One electron on the bare nuclei of C₅H₃NO₂ (SMILES O=C=Nc1ccoc1)

The 11 nuclei of C₅H₃NO₂ are fixed by this idealized Z-matrix, in bohr and degrees:
O1
C2 O1 2.2
N3 C2 2.2 O1 180
C4 N3 2.65 C2 114
C5 C4 2.65 N3 122 C2 180
C6 C5 2.6 C4 106 N3 180
O7 C6 2.55 C5 111 C4 0
C8 O7 2.55 C6 107 C5 0
H9 C5 2.05 C4 128 N3 0
H10 C6 2.05 C5 134 C4 180
H11 C8 2.05 C4 135 N3 0
One nonrelativistic electron in ℝ³ has H = −½Δ − Σ Zᵢ/rᵢ in atomic units. We enclose the deepest levels of this ion, C₅H₃NO₂⁵⁵⁺.

Bounds are rounded outwards (lower ones down, upper ones up). Percentages come from the printed numbers.

Near a nucleus Z, the other 10 attract by Φ + U₁ + U₂ + …, where the multipole Uₗ has the angular mean square (Mₗrˡ)²/(2l+1), so M₁ is the field. Its 1s level should be near e = −Z²/2 − Φ. Distances are shown rounded, but all sums use them unrounded.
O1: Φ = 6/2.2 + 7/4.4 + 6/5.99 + 6/8.57 + 6/10.0 + 8/9.08 + 6/6.53 + 1/9.67 + 1/12.1 + 1/6.09 ≈ 8.769, so e ≈ −40.769. The fields, 1.2 from C2, 0.36 from N3, 0.17 from C4, 0.14 from C8 and 6 more, combine to M₁ = 2.10; M₂ = 0.688 and M₃ = 0.277.
C2: Φ = 8/2.2 + 7/2.2 + 6/4.07 + 6/6.53 + 6/8.25 + 8/7.74 + 6/5.31 + 1/7.50 + 1/10.3 + 1/5.57 ≈ 12.512, so e ≈ −30.512. The fields, 1.7 from O1, 1.4 from N3, 0.36 from C4, 0.21 from C8 and 6 more, combine to M₁ = 0.824; M₂ = 1.47 and M₃ = 0.053.
N3: Φ = 8/4.4 + 6/2.2 + 6/2.65 + 6/4.64 + 6/6.73 + 8/6.85 + 6/4.83 + 1/5.35 + 1/8.71 + 1/5.88 ≈ 11.877, so e ≈ −36.377. The fields, 1.2 from C2, 0.85 from C4, 0.41 from O1, 0.28 from C5 and 6 more, combine to M₁ = 1.78; M₂ = 0.722 and M₃ = 0.355.
C4: Φ = 8/5.99 + 6/4.07 + 7/2.65 + 6/2.65 + 6/4.19 + 8/4.25 + 6/2.64 + 1/4.23 + 1/6.23 + 1/4.34 ≈ 13.929, so e ≈ −31.929. The fields, 1.0 from N3, 0.86 from C8, 0.85 from C5, 0.44 from O7 and 6 more, combine to M₁ = 0.410; M₂ = 0.763 and M₃ = 0.276.
C5: Φ = 8/8.57 + 6/6.53 + 7/4.64 + 6/2.65 + 6/2.6 + 8/4.24 + 6/4.23 + 1/2.05 + 1/4.29 + 1/6.26 ≈ 12.120, so e ≈ −30.120. The fields, 0.89 from C6, 0.85 from C4, 0.44 from O7, 0.34 from C8 and 6 more, combine to M₁ = 1.79; M₂ = 0.543 and M₃ = 0.238.
C6: Φ = 8/10.0 + 6/8.25 + 7/6.73 + 6/4.19 + 6/2.6 + 8/2.55 + 6/4.10 + 1/4.15 + 1/2.05 + 1/5.98 ≈ 11.801, so e ≈ −29.801. The fields, 1.2 from O7, 0.89 from C5, 0.36 from C8, 0.34 from C4 and 6 more, combine to M₁ = 1.97; M₂ = 0.588 and M₃ = 0.291.
O7: Φ = 8/9.08 + 6/7.74 + 7/6.85 + 6/4.25 + 6/4.24 + 2×6/2.55 + 1/6.21 + 2×1/3.89 ≈ 10.886, so e ≈ −42.886. The fields, 0.92 from C6, 0.92 from C8, 0.33 from C5, 0.33 from C4 and 6 more, combine to M₁ = 2.06; M₂ = 0.491 and M₃ = 0.236.
C8: Φ = 8/6.53 + 6/5.31 + 7/4.83 + 6/2.64 + 6/4.23 + 6/4.10 + 8/2.55 + 1/6.23 + 1/5.98 + 1/2.05 ≈ 12.914, so e ≈ −30.914. The fields, 1.2 from O7, 0.86 from C4, 0.36 from C6, 0.34 from C5 and 6 more, combine to M₁ = 1.61; M₂ = 0.637 and M₃ = 0.281.

Cutting space into disjoint balls and their exterior, with Neumann conditions, lowers every level. For a nucleus alone in a ball of radius d, the slopes of hydrogen's regular s and p solutions at Zd give floors, in units of Z²: O (d = 0.7) has its first two levels above −0.503×64 and −0.181×64; N (d = 0.8) has its first two levels above −0.503×49 and −0.181×49; C (d = 0.9) has its first two levels above −0.504×36 and −0.183×36; H (d = 0.6) has no level under −2.557. In C4's ball the others attract by at most Σ Z/(distance − 0.9) ≈ 8/5.09 + 6/3.17 + 7/1.75 + 6/1.75 + 6/3.29 + 8/3.35 + 6/1.74 + 1/3.33 + 1/5.33 + 1/3.44, which rounds up to 19.4. The exterior's potential is harmonic, so it is lowest on some ball's surface. For each ball, here are that attraction, the floors under its first two levels, and the floor under the potential on its surface.
ball | others | first | second | surface
O1 | 10.9 | −43.1 | −22.5 | −22.4
C2 | 18.4 | −36.6 | −25.0 | −25.1
N3 | 15.7 | −40.4 | −24.6 | −24.5
C4 | 19.4 | −37.6 | −26.0 | −26.1
C5 | 16.5 | −34.7 | −23.1 | −23.2
C6 | 16.4 | −34.6 | −23.0 | −23.1
O7 | 13.7 | −45.9 | −25.3 | −25.2
C8 | 17.8 | −36.0 | −24.4 | −24.5
H11 (the worst H) | 14.7 | −17.3 | – | −16.4
So at most 8 levels lie under ρ = −26.1, set by C4's surface, and the ground energy is at least −45.9, against −1568 for the united atom.

With that count, Temple's lower bound lies about σ²/(−26.1 − e) under the energy of a trial function with variance σ². A plain 1s has σ² ≈ M₁²/Z² + 9M₂²/2Z⁴ + 45M₃²/Z⁶. The factor 1 + Σ Uₗ(1/(lZ²) + r/((l+1)Z)), over l ≤ L, cancels those multipoles and gains about 9M₁²/4Z⁴ + 15M₂²/2Z⁶ + 525M₃²/8Z⁸.
O1: σ² ≈ 2.10²/64 + 0.688²/910 + 0.277²/5825 ≈ 0.069, and with every remainder bounded it is at most 0.070, costing 0.070/14.7 = 0.0048. Polarizing gains 0.0024 + 1.4×10⁻⁵ + 3.0×10⁻⁷, and leaves σ² ≤ 0.00078, 6.9×10⁻⁵, 5.0×10⁻⁵ for L = 1, 2, 3.
C2: σ² ≈ 0.824²/36 + 1.47²/288 + 0.053²/1037 ≈ 0.026, and with every remainder bounded it is at most 0.028, costing 0.028/4.41 = 0.0063. Polarizing gains 0.0012 + 0.00035 + 1.1×10⁻⁷, and leaves σ² ≤ 0.0081, 0.00019, 0.00019 for L = 1, 2, 3.
N3: σ² ≈ 1.78²/49 + 0.722²/534 + 0.355²/2614 ≈ 0.066, and with every remainder bounded it is at most 0.066, costing 0.066/10.3 = 0.0064. Polarizing gains 0.0030 + 3.3×10⁻⁵ + 1.4×10⁻⁶, and leaves σ² ≤ 0.0012, 0.00015, 7.7×10⁻⁵ for L = 1, 2, 3.
C4: σ² ≈ 0.410²/36 + 0.763²/288 + 0.276²/1037 ≈ 0.0068, and with every remainder bounded it is at most 0.0069, costing 0.0069/5.83 = 0.0012. Polarizing gains 0.00029 + 9.4×10⁻⁵ + 3.0×10⁻⁶, and leaves σ² ≤ 0.0022, 9.1×10⁻⁵, 1.2×10⁻⁵ for L = 1, 2, 3.
C5: σ² ≈ 1.79²/36 + 0.543²/288 + 0.238²/1037 ≈ 0.090, and with every remainder bounded it is at most 0.091, costing 0.091/4.02 = 0.023. Polarizing gains 0.0056 + 4.7×10⁻⁵ + 2.2×10⁻⁶, and leaves σ² ≤ 0.0017, 0.00034, 0.00027 for L = 1, 2, 3.
C6: σ² ≈ 1.97²/36 + 0.588²/288 + 0.291²/1037 ≈ 0.11, and with every remainder bounded it is at most 0.12, costing 0.12/3.70 = 0.032. Polarizing gains 0.0067 + 5.6×10⁻⁵ + 3.3×10⁻⁶, and leaves σ² ≤ 0.0022, 0.00051, 0.00040 for L = 1, 2, 3.
O7: σ² ≈ 2.06²/64 + 0.491²/910 + 0.236²/5825 ≈ 0.067, and with every remainder bounded it is at most 0.067, costing 0.067/16.8 = 0.0040. Polarizing gains 0.0023 + 6.9×10⁻⁶ + 2.2×10⁻⁷, and leaves σ² ≤ 0.00037, 5.3×10⁻⁵, 4.1×10⁻⁵ for L = 1, 2, 3.
C8: σ² ≈ 1.61²/36 + 0.637²/288 + 0.281²/1037 ≈ 0.073, and with every remainder bounded it is at most 0.075, costing 0.075/4.81 = 0.016. Polarizing gains 0.0045 + 6.5×10⁻⁵ + 3.1×10⁻⁶, and leaves σ² ≤ 0.0020, 0.00030, 0.00020 for L = 1, 2, 3.

Lehmann's method treats the 8 functions together: if (H−λ)(H−ρ) is negative on the span of m of them, m levels lie between λ and ρ. Terms between sites are bounded by Cauchy–Schwarz. This and Ritz's upper bounds take 1.2 s of interval arithmetic. The table has each level's enclosure without polarization, its widths before rounding as L grows, and the best enclosure.
level | near | L=0 | widths at L=1, 2, 3 | best | width/Φ
1 | O7 | [−42.8898, −42.8858] | 2×10⁻⁵, 3×10⁻⁶, 2×10⁻⁶ | [−42.888152, −42.888149] | 3×10⁻⁵%
2 | O1 | [−40.7739, −40.7690] | 5×10⁻⁵, 4×10⁻⁶, 3×10⁻⁶ | [−40.771517, −40.771513] | 5×10⁻⁵%
3 | N3 | [−36.3838, −36.3773] | 0.0001, 1×10⁻⁵, 7×10⁻⁶ | [−36.380325, −36.380318] | 6×10⁻⁵%
4 | C4 | [−31.9306, −31.9293] | 0.0004, 2×10⁻⁵, 3×10⁻⁶ | [−31.929762, −31.929759] | 2×10⁻⁵%
5 | C8 | [−30.930, −30.914] | 0.0004, 6×10⁻⁵, 4×10⁻⁵ | [−30.91878, −30.91873] | 0.0004%
6 | C2 | [−30.5184, −30.5121] | 0.002, 5×10⁻⁵, 5×10⁻⁵ | [−30.51377, −30.51371] | 0.0005%
7 | C5 | [−30.143, −30.119] | 0.0004, 8×10⁻⁵, 6×10⁻⁵ | [−30.12530, −30.12522] | 0.0007%
8 | C6 | [−29.832, −29.801] | 0.0006, 0.0001, 0.0001 | [−29.8083, −29.8081] | 0.002%

The O levels spread over at least 2.11, from O7 up to O1. The C levels spread over at least 2.12, from C4 up to C6. To more digits C6's e is in [−29.8013265, −29.8013264], so level 8 lies between 0.00677 and 0.00698 below it. The balls' −45.9 was 7.0% too low.